Weighted clusters for the spin-1/2 Heisenberg model in a field on the anisotropic triangular lattice, J = (0.3, 1), h = 0.4

Spins 1/2 sit on the infinite anisotropic triangular lattice. Its 2D cell has one site (A), and A(0,1) is A shifted by (0,1) cells. Each cell's three bonds form two symmetry classes:
class 1, J₁ = 0.3: A–A(0,1), A–A(1,−1) (making a connected net)
class 2, J₂ = 1: A–A(1,0) (making chains)
H = Σ J Sᵢ·Sⱼ − h Σ Sᶻᵢ counts each bond once, with h = 0.4 and ħ = 1. Bound the ground-state energy per site, e.

Bounds are rounded outwards (lower ones down, upper ones up). Unless stated otherwise, gaps and percentages come from the printed numbers.

Let c₁, c₂ be the means of ⟨S·S⟩ over each class and m that of ⟨Sᶻ⟩ over the sites. Then e = 0.6 c₁ + c₂ − 0.4 m. Let each bond take the field 0.125 |J| from each end. One bond splits by its total Sᶻ, with levels −0.225, 0.075, 0.0375, 0.1125 in class 1; −0.75, 0.25, 0.125, 0.375 in class 2. Term by term, e ≥ −2 × 0.225 − 0.75 = −1.2000.

Any state bounds e from above. These repeat a unit along the given cell vectors, perhaps with commuting or disjoint gates on top, so that interval arithmetic can evaluate them on the infinite lattice.
optimized unit | repeated by | e ≤
13 unentangled spins | (5,−3) (1,2) | −0.2754
nine spins with 27 commuting gates exp(−iθSᶻSᶻ), one a bond, in local axes | (3,−3) (1,2) | −0.4101
one 13-site cluster | (5,−3) (1,2) | −0.4397
one 13-site cluster joined by one 4-site and one 3-site gate | (5,−3) (1,2) | −0.4470

For Anderson's cluster bound, spread one cell's total couplings, 0.6 for c₁, 1 for c₂ and −0.4 for m, over the matching terms in a cluster, to make an operator W. Averaged over its symmetry copies, ⟨W⟩ = e in the ground state, so e ≥ λ for its lowest eigenvalue λ. The weights can be tuned, and other terms added with weights that cancel over equivalent places, since neither changes that average. These are six of 48 clusters tried with tuned weights, each the best trade-off of bound and simplicity in its size range, except V, picked as a weaker contrast:
I, a triangle with two of its nine neighbours: A, A(1,0), A(0,1), A(1,1), A(−1,1)
II, a triangle with two of its nine neighbours and two further sites: A, A(1,0), A(0,1), A(1,1), A(−1,1), A(2,1), A(−2,1)
III, a triangle with four of its nine neighbours and two further sites: A, A(1,0), A(0,1), A(1,1), A(−1,1), A(−1,0), A(2,0), A(2,1), A(−2,1)
IV, a class-2 bond with its eight neighbours and two further sites: A, A(1,0), A(0,1), A(1,−1), A(−1,0), A(2,0), A(−2,0), A(3,0), A(0,−1), A(1,1), A(−1,1), A(2,−1)
V, a class-2 bond with six of its eight neighbours and four further sites: A, A(1,0), A(0,1), A(1,−1), A(0,−1), A(1,1), A(−1,1), A(2,−1), A(0,2), A(1,−2), A(−1,2), A(2,−2)
VI, a class-2 bond with its eight neighbours and four further sites: A, A(1,0), A(0,1), A(1,−1), A(−1,0), A(2,0), A(−2,0), A(3,0), A(−3,0), A(4,0), A(0,−1), A(1,1), A(−1,1), A(2,−1)

The table has certified lower bounds on e, with the number of free weights in brackets. The gap is from a row's best bound to the best trial state's energy, relative to that energy's magnitude, 0.4470.
cluster | sites | bonds by class | equal weights | tuned weights | added pair terms | added three-site terms | gap | seconds
I | 5 | 4+3 | −0.6341 | −0.5213 (4) | −0.5212 (8) | −0.5200 (16) | 16% | 0.1
II | 7 | 4+5 | −0.5822 | −0.4991 (6) | −0.4955 (16) | −0.4919 (45) | 10% | 0.4
III | 9 | 8+7 | −0.5400 | −0.4880 (10) | −0.4872 (34) | −0.4838 (146) | 8.2% | 7
IV | 12 | 12+9 | −0.5480 | −0.4795 (9) | −0.4777 (33) | −0.4758 (158) | 6.4% | 49
V | 12 | 16+7 | −0.6462 | −0.5164 (8) | −0.5153 (28) | −0.5146 (139) | 15% | 20
VI | 14 | 12+11 | −0.5271 | −0.4739 (11) | −0.4708 (49) | not run | 5.3% | 25
On VI, tuned weights close 66% of the gap from −0.5271 and added pair terms 3.9%. The 9 sites of III beat the 12 of V by 0.0308.

Number the sites of VI from 1 to 14. Each row's terms share its weight evenly.
for | terms | equal weight | mean in a ground state of that W | tuned weight
c₁ | 1–3, 1–4, 2–3, 2–4 | 0.2 | −0.068 | 0.249
c₁ | 1–11, 1–13, 2–12, 2–14 | 0.2 | 0.042 | 0.204
c₁ | 5–11, 5–13, 6–12, 6–14 | 0.2 | −0.089 | 0.147
c₂ | 1–2 | 1/11 | −0.288 | 0.278
c₂ | 1–5, 2–6 | 2/11 | −0.557 | 0.433
c₂ | 3–12, 3–13, 4–11, 4–14 | 4/11 | −0.487 | 0.02
c₂ | 5–7, 6–8 | 2/11 | −0.294 | 0.21
c₂ | 7–9, 8–10 | 2/11 | −0.646 | 0.059
m | 1, 2 | −2/35 | 0.039 | −0.186
m | 3, 4 | −2/35 | −0.172 | −0.016
m | 5, 6 | −2/35 | −0.061 | −0.113
m | 7, 8 | −2/35 | 0.031 | −0.053
m | 9, 10 | −2/35 | −0.004 | −0.012
m | 11, 12, 13, 14 | −4/35 | 0.334 | −0.02
Equal weights let c₂ be −0.646 on 7–9 but −0.288 on the equivalent 1–2. Tuning gives these two terms the weights 0.030 and 0.28, and both means become −0.435 in a mixture of the tuned W's lowest states. For total Sᶻ = −1, 0, 1, 2, 3, W's lowest levels are −0.4695, −0.4737, −0.4740, −0.4721, −0.4699, and no other sector goes below the least of them. With these rounded weights, interval Cholesky factorization proves W ≥ −0.4741, so e ≥ −0.4741. The table's −0.4739 comes from a separate certificate, with the weights tuned to seven decimals.

That optimum still tells apart operators that the lattice makes equivalent. Added terms equalize the sets (a), (b) and (c) in turn, each the best of up to four tried, using six of the 38 further free weights.
set | added terms | mean just before its turn | weight
(a) | SˣSˣ + SʸSʸ on 1–12, 1–14, 2–11, 2–13 | 0.044 | 0.034
(a) | SˣSˣ + SʸSʸ on 3–5, 3–6, 4–5, 4–6 | 0.031 | 0.017
(a) | SˣSˣ + SʸSʸ on 7–11, 7–13, 8–12, 8–14 | −0.014 | −0.051
(b) | Sᶻ₃Sᶻ₈, Sᶻ₄Sᶻ₈, Sᶻ₃Sᶻ₇, Sᶻ₄Sᶻ₇ | −0.031 | 0.022
(b) | Sᶻ₅Sᶻ₁₂, Sᶻ₅Sᶻ₁₄, Sᶻ₆Sᶻ₁₁, Sᶻ₆Sᶻ₁₃ | −0.044 | 0.004
(b) | Sᶻ₉Sᶻ₁₁, Sᶻ₉Sᶻ₁₃, Sᶻ₁₀Sᶻ₁₂, Sᶻ₁₀Sᶻ₁₄ | −0.057 | −0.026
(c) | Sᶻ₁Sᶻ₁₂, Sᶻ₁Sᶻ₁₄, Sᶻ₂Sᶻ₁₁, Sᶻ₂Sᶻ₁₃ | 0.033 | 0.029
(c) | Sᶻ₃Sᶻ₆, Sᶻ₄Sᶻ₆, Sᶻ₃Sᶻ₅, Sᶻ₄Sᶻ₅ | 0.031 | 0.02
(c) | Sᶻ₇Sᶻ₁₁, Sᶻ₇Sᶻ₁₃, Sᶻ₈Sᶻ₁₂, Sᶻ₈Sᶻ₁₄ | 0.015 | −0.049
The 14 earlier weights are now 0.274, 0.22, 0.106, 0.265, 0.42, 0.025, 0.218, 0.072, −0.187, −0.015, −0.11, −0.057, −0.019, −0.012. With this rounding, W ≥ −0.4722, so e ≥ −0.4722, a gain of 0.0019. With unrounded weights, the three steps bring 58%, 20% and 22% of the gain. The table's −0.4708 comes from a separate certificate, with all 49 free weights tuned to seven decimals.

The best lower bound is the table's entry for VI with added pair terms, whose certificate isn't printed. So −0.4708 ≤ e ≤ −0.4470, which is 0.1716 to 0.1954 below the unentangled state's −0.2754. Diagonalizing 14 sites with periods (3,1) (2,−4) gives an uncertified −0.4686.
uncertified mean | optimum of cluster VI | best trial state | difference × coefficient in e
c₁ | −0.0289 | −0.0029 | 0.0156
c₂ | −0.4368 | −0.4299 | 0.0069
m | 0.0415 | 0.0385 | 0.0012
The last column adds up to 0.0237, which differs from cluster VI's gap of 0.0238 owing to rounding.

Retuning cluster IV, without added terms, at other values of h gives these bounds, beside its uncertified means:
h | e ≥ | c₁ | c₂ | m
0 | −0.4741 | −0.03 | −0.46 | 0.00
0.2 | −0.4750 | −0.03 | −0.46 | 0.01
0.6 | −0.4890 | −0.03 | −0.44 | 0.06
0.8 | −0.5039 | −0.03 | −0.42 | 0.09
1.2 | −0.5500 | −0.02 | −0.37 | 0.14
Used as a trial state at another h, the original ground state has energy e + (−m)(h − 0.4), which can't be below that row's bound. Since e ≤ −0.4470, h = 1.2 gives m ≤ (−0.5500 + 0.4470)/(−0.8) ≤ 0.129 and h = 0 gives m ≥ (−0.4741 + 0.4470)/0.4 ≥ −0.068.